Four electrons in a harmonic trap with a barrier, in one dimension

Four electrons (ħ = m = 1) move in the continuum on the whole line, in the potential v(x) = 0.25x² + exp(−(x − 0.5)²). They have the softened Coulomb repulsion w(r) = 1/√(r² + 0.25). E is the lowest singlet, and E′ the lowest triplet.

Bounds, including those on v, orbital energies and Onsager's cost, are rounded outwards (lower ones down, upper ones up). Gaps and the percentage recovered come from the printed numbers.

Cutting the line at ±7 with Neumann conditions can only lower E, and v ≥ 12.250 outside. With one, two, three or four electrons out there, their repulsion dropped and the rest bounded as below, the energy is at least 5.121 + 12.250 = 17.371, 2.551 + 2 × 12.250 = 27.051, 0.817 + 3 × 12.250 = 37.567 or 4 × 12.250 = 49.000. So a lower bound for |x| < 7 holds on the whole line, up to 17.371.

Inside the cuts, orbitals 1 to 5 have energies of at least 0.817, 1.405, 1.988, 2.676, 3.347. Dropping w gives E ≥ 2 × 0.817 + 2 × 1.405 = 4.444.

Onsager: w is positive definite, so the four electrons with countercharges 0.9, 1, 0.9 and 0.7 at −2, −0.75, 1 and 2.25 have energy ≥ 0, self-terms included. In place of their repulsion, v gains 0.9w(|x + 2|) + w(|x + 0.75|) + 0.9w(|x − 1|) + 0.7w(|x − 2.25|), at a cost of ½(4 + 0.9² + 1² + 0.9² + 0.7²)w(0) + 1.53w(1.25) + 0.9w(1.75) + 1.51w(3) + 0.63w(4.25) ≤ 9.385. The new levels inside the cuts give E ≥ 2 × 3.774 + 2 × 4.098 − 9.385 = 6.359, recovering 47% of w's effect (about 4.06).

A preliminary trial state gives E ≤ 8.51. Bazley's inequality w ≥ P[P(w + c)⁻¹P]⁻¹P − c holds for any projection P and shift c > 0. If P keeps the orbital products with energy under the cutoff 8.51 + 6c, all others stay at or above 8.51, and a finite matrix gives the bound. Projected singly, the pairs in the orbitals (1,1,2,2), even or odd under exchange, would trade means for harmonic means:
pair | number | ⟨w⟩ | 1/⟨1/(w + 0.05)⟩ − 0.05
(1,1) even | 1 | 1.132 | 0.884
(1,2) odd | 3 | 0.713 − 0.199 ≈ 0.514 | 0.439
(1,2) even | 1 | 0.713 + 0.199 ≈ 0.912 | 0.648
(2,2) even | 1 | 0.916 | 0.587
First order is about 4.444 + 1.132 + 3 × 0.514 + 0.912 + 0.916 ≈ 8.946. The cutoff 8.81 keeps 41 singlets and gives 8.428. The best trial state's main configurations in the first eight orbitals have these uncertified weights.
orbitals | energy | in that matrix's lowest state | in the best trial state
(1,1,2,2) | 2 × 0.817 + 2 × 1.405 = 4.444 | 0.7484 | 0.7306
(1,1,2,4) | 2 × 0.817 + 1.405 + 2.676 = 5.715 | 0.0961 | 0.1004
(1,2,2,3) | 0.817 + 2 × 1.405 + 1.988 = 5.615 | 0.0863 | 0.0861
(1,1,2,3) | 2 × 0.817 + 1.405 + 1.988 = 5.027 | 0.0246 | 0.0233
(1,1,3,3) | 2 × 0.817 + 2 × 1.988 = 5.610 | 0.0149 | 0.0167
(1,2,2,5) | 0.817 + 2 × 1.405 + 3.347 = 6.974 | 0.0047 | 0.0058
(1,2,2,4) | 0.817 + 2 × 1.405 + 2.676 = 6.303 | 0.0041 | 0.0056
all others | – | 0.0209 | 0.0315

Rayleigh–Ritz with walls at ±7 gives upper bounds, and gaps are relative to w's effect, 4.06.
c | cutoff | Neumann states | lower | upper | gap | time
0.05 | 8.81 | 41 | 8.428 | 8.517 | 2.2% | 50 ms
0.3 | 10.31 | 99 | 8.468 | 8.509 | 1.0% | 60 ms
0.7 | 12.71 | 249 | 8.489 | 8.505 | 0.39% | 0.13 s
1.5 | 17.51 | 1039 | 8.4982 | 8.5023 | 0.10% | 0.73 s
So 8.4982 ≤ E ≤ 8.5023. The trial state has ⟨Σw⟩ ≈ 3.67 and largest natural occupations 1.962, 1.924, 0.079, 0.027.

The same method encloses the other states.
state | bound without w (inside the cuts) | main orbitals and weight | lower | upper | minus E
lowest triplet | 5.027 | (1,1,2,3), 78% | 8.8453 | 8.8490 | [0.3430, 0.3508]
lowest quintet | 6.886 | (1,2,3,4), 89% | 9.8431 | 9.8447 | [1.3408, 1.3465]
The ratio of the quintet's excitation energy to the triplet's lies in [3.82, 3.93].

Other repulsions give:
w | E | E′ − E
0.1/√(r² + 0.25) | [4.89080, 4.89105] | [0.55191, 0.55240]
0.25/√(r² + 0.25) | [5.5389, 5.5402] | [0.5089, 0.5113]
0.5/√(r² + 0.25) | [6.5743, 6.5769] | [0.4432, 0.4519]
1.5/√(r² + 0.25) | [10.242, 10.255] | [0.250, 0.275]